The hyperfine ground state of an organic triplet with 6 nuclei

A spin 1, S₁, has H = Σ A S₁·I (model values, MHz) with 2 × ¹H (I = 1/2, A = 50), 2 × ¹³C (I = 1/2, A = 6) and 2 × ¹H (I = 1/2, A = −2). Bound the lowest energy E₀.

Bounds are rounded outwards (lower ones down, upper ones up), term by term in the sums for δ. Errors come from the printed bounds.

E₀ is at least the sum of the minima of H's parts, and for spins a ≤ b a dot product lies between −a(b+1) and ab. Nucleus by nucleus, E₀ ≥ −2×50×(1/2)×(1 + 1) − 2×6×(1/2)×(1 + 1) − 2×2×1×(1/2) = −114.

Call the groups' total spins S₂ to S₄. A star of bonds has no sign problem, so by Perron–Frobenius the ground state has each at its largest size, K = 2×1/2 = 1 for S₂, 2×1/2 = 1 for S₃ and 2×1/2 = 1 for S₄. Lieb–Mattis gives its total spin, S = |1 + 1 − 1 − 1| = 0. The collinear state gives E₀ ≤ −1×(50×1 + 6×1 + 2×1) = −58, and group by group E₀ ≥ −50×1×(1 + 1) − 6×1×(1 + 1) − 2×1×1 = −114.

Slice the couplings into nested layers, each with one coupling to a sum of spins S(…):
  44 S₁·S₂ ≥ −44×1×(1 + 1) = −88
  6 S₁·S(2,3) ≥ −6×1×(2 + 1) = −18
  −2 S₁·S₄ ≥ −2×1×1 = −2
So E₀ ≥ −108.

The negative couplings give at least −2, and the positive ones can be treated better. Split S₁ into 2 spins 1/2, and minimize each alone. For spin 1/2 and A > 0 the ground state has every group up and the central spin down, mixed with single flip-flops. Its energy is −ΣAK/2 − δ, where the secular equation reads δ = Σ A²K/(2ΣAK + 2δ − A). Here 2ΣAK = 112 and A²K = 50²×1 = 2500, 6²×1 = 36. The right side falls with δ, so upper and lower bounds alternate, starting from half the largest A:
  δ ≤ 25 gives δ ≥ 2500/112 + 36/156 ≥ 22.32 + 0.23 = 22.55
  δ ≥ 22.55 gives δ ≤ 2500/107.1 + 36/151.1 ≤ 23.35 + 0.24 = 23.59
  δ ≤ 23.59 gives δ ≥ 2500/109.18 + 36/153.18 ≥ 22.897 + 0.235 = 23.132
  δ ≥ 23.132 gives δ ≤ 2500/108.264 + 36/152.264 ≤ 23.092 + 0.237 = 23.329
So E₀ ≥ −2 − 2×(112/4 + 23.329) = −104.658.

From above, couple spins of sizes a and b to c (a ⊗ b → c), step by step. In a coupled state Sᵢ acts as gᵢS(X) (projection theorem), with g = 1 at first. Joining X to Y adds the energy G times the product S(X)·S(Y), where G = Σ A gᵢgⱼ over the bonds between them:
  S₃ with S₄, 1 ⊗ 1 → 0: product (0 − 2 − 2)/2 = −2, G = 0, energy 0.
  S₁ with S₂, 1 ⊗ 1 → 0: product (0 − 2 − 2)/2 = −2, G = 50, energy −100.
So E₀ ≤ −100, with S = 0.

Diagonalizing 19 states certifies −101.73 ≤ E₀ ≤ −101.72 MHz. Measured from the upper end, and relative to the 43.72 that it gains below the collinear state, the errors are 28% for nuclei, 28% for groups, 14% for layers, 6.7% for δ and 3.9% for the coupled state.